Beyond T2 with three-electron density matrices: HCCAl with C2–H at 1.3 Å, (8e, 8o)

The model geometry is linear, with these bond lengths in Å: Al–C1 1.97; C1–C2 1.23; C2–H 1.08. From there C2–H is set to 1.3 Å, the pieces moving rigidly. H is the Coulomb Hamiltonian of 8 electrons in the 8 natural orbitals of a ¹A₁ CASSCF/cc-pVDZ solution, with 9 inner orbitals (7 a₁, 1 b₁, 1 b₂) kept full. This finite model is defined by its integrals in double precision, and its lower bounds say nothing about the continuum.

Orbitals (C2v labels; main atomic weights):
1 (a₁): σ(C1–C2); C1 2p 41%, C2 2s 30%
2 (a₁): σ(C2–H); H 1s 42%, C2 2p 36%
3 (b₁), 4 (b₂): π(C1–C2); C1 2p 49%, C2 2p 49%
5 (b₁), 6 (b₂): π*(C1–C2); C2 2p 51%, C1 2p 46%
7 (a₁): σ*(C2–H); H 1s 52%, C2 2s 31%
8 (a₁): σ*(C1–C2); C2 2p 31%, C1 2s 28%, C1 2p 19%

The determinant Φ with occupations |22220000⟩ lies at −318.1331 hartree. E is H's lowest singlet eigenvalue, in millihartree (mEh) from there, and −E will be called the correlation energy. How much of the gap that the two-electron conditions leave do the four three-electron conditions close, and which of them matter?

Energy bounds are rounded outwards (lower ones down, upper ones up). The gaps and percentages that follow come from the printed numbers, except the last sentence's shares, which are rounded to add up to 100%.

⟨H⟩ is linear in the one- and two-electron density matrices (the moments), so its minimum under conditions that every state obeys is a lower bound, here certified in interval arithmetic. The minimizing moments are called the optimum. With annihilators a, occupations n = a†a and their total N, ⟨B†B⟩ ≥ 0 for any linear combination B of monomials aa (D), a†a† (Q) or a†a (G). For aaa (T1) or a†aa (T2), the three-electron terms cancel in ⟨B†B + BB†⟩ ≥ 0. The moments are spin-invariant, and obey the sum rules ⟨X(N − 8)⟩ = ⟨XS_z⟩ = 0 for X = 1 or a†a.

Full CI (492 ¹A₁ functions) gives a state Ψ with the leading weights |22220000⟩ 0.911, |22111100⟩ 0.018, |22022000⟩ 0.015, |22200200⟩ 0.015, |20220020⟩ 0.013, |12121001⟩ 0.0036. Ψ proves E ≤ −134.0461 and is numerically exact, so a lower bound's gap to that is its own slack. With two-electron moments alone:
conditions | E ≥ | gap | gap over −E | seconds
DQG | −149.79 | 15.7439 | 12% | 0.2
DQG+T1 | −139.48 | 5.4339 | 4.1% | 0.4
DQG+T1+T2 | −134.955 | 0.9089 | 0.68% | 2.3

T1 and T2 each ask only that a sum of two squares be positive. With three-electron moments as further unknowns, each square can be held positive alone: ⟨B†B⟩ ≥ 0 for B of type aaa (D3) and a†a†a† (Q3), which add up to T1, and a†aa (E3) and a†a†a (F3), which add up to T2. The sum rules, now also with X = a†a†aa, tie the 56 electron triples to the 28 pairs. The unknowns grow from 352 to 4,488, and the new conditions are matrices of these sizes, by spatial symmetry.
operators | a₁ | a₂ | b₁ | b₂
D3, Q3, spin 1/2 | 52 | 32 | 42 | 42
D3, Q3, spin 3/2 | 12 | 16 | 14 | 14
E3, F3, spin 1/2 | 160 | 96 | 128 | 128
E3, F3, spin 3/2 | 64 | 48 | 56 | 56

Each line below adds some of them to DQG+T1+T2. An eigenvalue is the least value of a condition's mean square over B with coefficients of norm 1, and the last column has those below −10⁻⁵ of the conditions left out, at the optimum found. That optimum is uncertified. Its three-electron moments do not enter ⟨H⟩ and need not be unique, so one violated inequality can sometimes be mended at no cost, even where the whole condition cannot.
added | E ≥ | gap over −E | share of the DQG+T1+T2 gap closed | seconds | eigenvalues
D3 and Q3 | −134.954 | 0.68% | 0.1% | 70 | E3 −0.0068, F3 −0.0069
E3 | −134.265 | 0.16% | 76% | 63 | D3 −0.00001, Q3 −0.00050, F3 −0.00082
F3 | −134.271 | 0.17% | 75% | 59 | D3 −0.00046, Q3 −0.00003, E3 −0.00083
E3 and F3 | −134.1153 | 0.052% | 92% | 69 | D3 −0.00002, Q3 −0.00001
all four | −134.1140 | 0.051% | 93% | 74 | –

With D3 and Q3, the optimum violates F3, for example on orbitals 2 [σ(C2–H)], 3 [π(C1–C2)] and 7 [σ*(C2–H)]. Take B₁ = a†₃↑a†₇↓a₂↓ and B₂ = a†₂↑a†₃↑a₇↑.
rounded mean of | Ψ | optimum
B₁†B₁ = n₂↓(1−n₃↑)(1−n₇↓) = n₂↓ − n₂↓n₃↑ − n₂↓n₇↓ + n₂↓n₃↑n₇↓ | 0.02903 | 0.03010
B₂†B₂ = (1−n₂↑)(1−n₃↑)n₇↑ | 0.00059 | 0.00028
B₁†B₂ = −(1−n₃↑)a†₂↑a†₂↓a₇↓a₇↑ | 0.00370 | 0.00375
In the last column the cross term's size exceeds the Cauchy–Schwarz limit √(0.03010×0.00028) = 0.00290. For B = B₁ − 6B₂, ⟨B†B⟩ = 0.03010 + 36×0.00028 − 12×0.00375 = −0.00482, against 0.00587 in Ψ. T2 lets this pass, because the optimum's ⟨BB†⟩ is about 33, which makes up for it. Imposing this 2×2 block alone gains next to nothing.

With E3, the optimum violates F3, for example on orbitals 1 [σ(C1–C2)], 2 [σ(C2–H)], 3 [π(C1–C2)], 5 [π*(C1–C2)] and 8 [σ*(C1–C2)]. Take B₁ = a†₅↑a†₈↑a₂↓, B₂ = a†₂↑a†₈↑a₅↓, B₃ = a†₂↑a†₃↑a₂↓ and B₄ = a†₁↑a†₂↑a₃↓.
rounded mean of | Ψ | optimum
B₁†B₁ = n₂↓(1−n₅↑)(1−n₈↑) = n₂↓ − n₂↓n₅↑ − n₂↓n₈↑ + n₂↓n₅↑n₈↑ | 0.943638 | 0.943290
B₂†B₂ = (1−n₂↑)n₅↓(1−n₈↑) | 0.001349 | 0.001350
B₃†B₃ = (1−n₂↑)n₂↓(1−n₃↑) | 0.000283 | 0.000191
B₄†B₄ = (1−n₁↑)(1−n₂↑)n₃↓ | 0.000238 | 0.000182
B₁†B₂ = −(1−n₈↑)a†₂↑a†₂↓a₅↓a₅↑ | 0.013416 | 0.013676
B₁†B₃ = n₂↓a†₂↑a†₃↑a₈↑a₅↑ | −0.011976 | −0.012040
B₁†B₄ = a†₂↓a₈↑a₅↑a†₁↑a†₂↑a₃↓ = a†₁↑a†₂↑a†₂↓a₈↑a₅↑a₃↓ | 0.000036 | 0.000074
B₂†B₃ = (1−n₂↑)a†₃↑a†₅↓a₈↑a₂↓ | −0.000159 | −0.000179
B₂†B₄ = −(1−n₂↑)a†₁↑a†₅↓a₈↑a₃↓ | −0.000398 | −0.000387
B₃†B₄ = (1−n₂↑)a†₁↑a†₂↓a₃↓a₃↑ | −0.000011 | 0.000067
For B = B₁ − 14B₂ + 47B₃ − 42B₄, the last column gives ⟨B†B⟩ = 0.943290 + 196×0.001350 + 2209×0.000191 + 1764×0.000182 − 28×0.013676 − 94×0.012040 − 84×0.000074 + 1316×0.000179 − 1176×0.000387 − 3948×0.000067 = −0.054111, against 0.533229 in Ψ. T2 lets this pass, because the optimum's ⟨BB†⟩ is about 52, which makes up for it. Imposing this 4×4 block alone gains next to nothing.

With F3, the optimum violates E3, for example on orbitals 1 [σ(C1–C2)], 2 [σ(C2–H)], 7 [σ*(C2–H)] and 8 [σ*(C1–C2)]. Take B₁ = a†₇↓a₂↑a₁↑ and B₂ = a†₇↓a₈↑a₇↑.
rounded mean of | Ψ | optimum
B₁†B₁ = n₁↑n₂↑(1−n₇↓) = n₁↑n₂↑ − n₁↑n₂↑n₇↓ | 0.968093 | 0.967778
B₂†B₂ = n₇↑(1−n₇↓)n₈↑ | 0.000176 | 0.000128
B₁†B₂ = (1−n₇↓)a†₁↑a†₂↑a₈↑a₇↑ | 0.011548 | 0.011639
In the last column the cross term's size exceeds the Cauchy–Schwarz limit √(0.967778×0.000128) = 0.011130. For B = B₁ − 71B₂, ⟨B†B⟩ = 0.967778 + 5041×0.000128 − 142×0.011639 = −0.039712, against 0.215493 in Ψ. T2 lets this pass, because the optimum's ⟨BB†⟩ is about 25, which makes up for it. Imposing this 2×2 block alone gains next to nothing.

The optima can be compared with Ψ. In this selection, n with no arrow counts both spins, and S is an orbital's spin.
rounded mean of | Ψ | all four | DQG+T1+T2 | DQG
n₁ | 1.982 | 1.982 | 1.981 | 1.977
n₂ | 1.960 | 1.960 | 1.960 | 1.954
n₃, n₄ | 1.936 | 1.935 | 1.934 | 1.926
n₅, n₆ | 0.065 | 0.065 | 0.067 | 0.075
n₇ | 0.042 | 0.042 | 0.042 | 0.046
n₈ | 0.015 | 0.015 | 0.016 | 0.019
a†₅↑a†₅↓a₃↓a₃↑ | −0.127 | −0.127 | −0.129 | −0.130
a†₇↑a†₇↓a₂↓a₂↑ | −0.119 | −0.119 | −0.119 | −0.127
a†₈↑a†₈↓a₁↓a₁↑ | −0.035 | −0.035 | −0.035 | −0.056
S₃·S₅ | −0.014 | −0.014 | −0.014 | −0.015
S₃·S₄ | −0.008 | −0.008 | −0.009 | −0.012

So −134.1140 ≤ E ≤ −134.0461. The three-electron conditions divide the gap by about 0.9089/0.0679 = 13, for 32 times the run time. What is left is the sum of the certificate's squares in Ψ. In the one found, before rounding, F3 holds 49%, E3 holds 48% and the others 3%.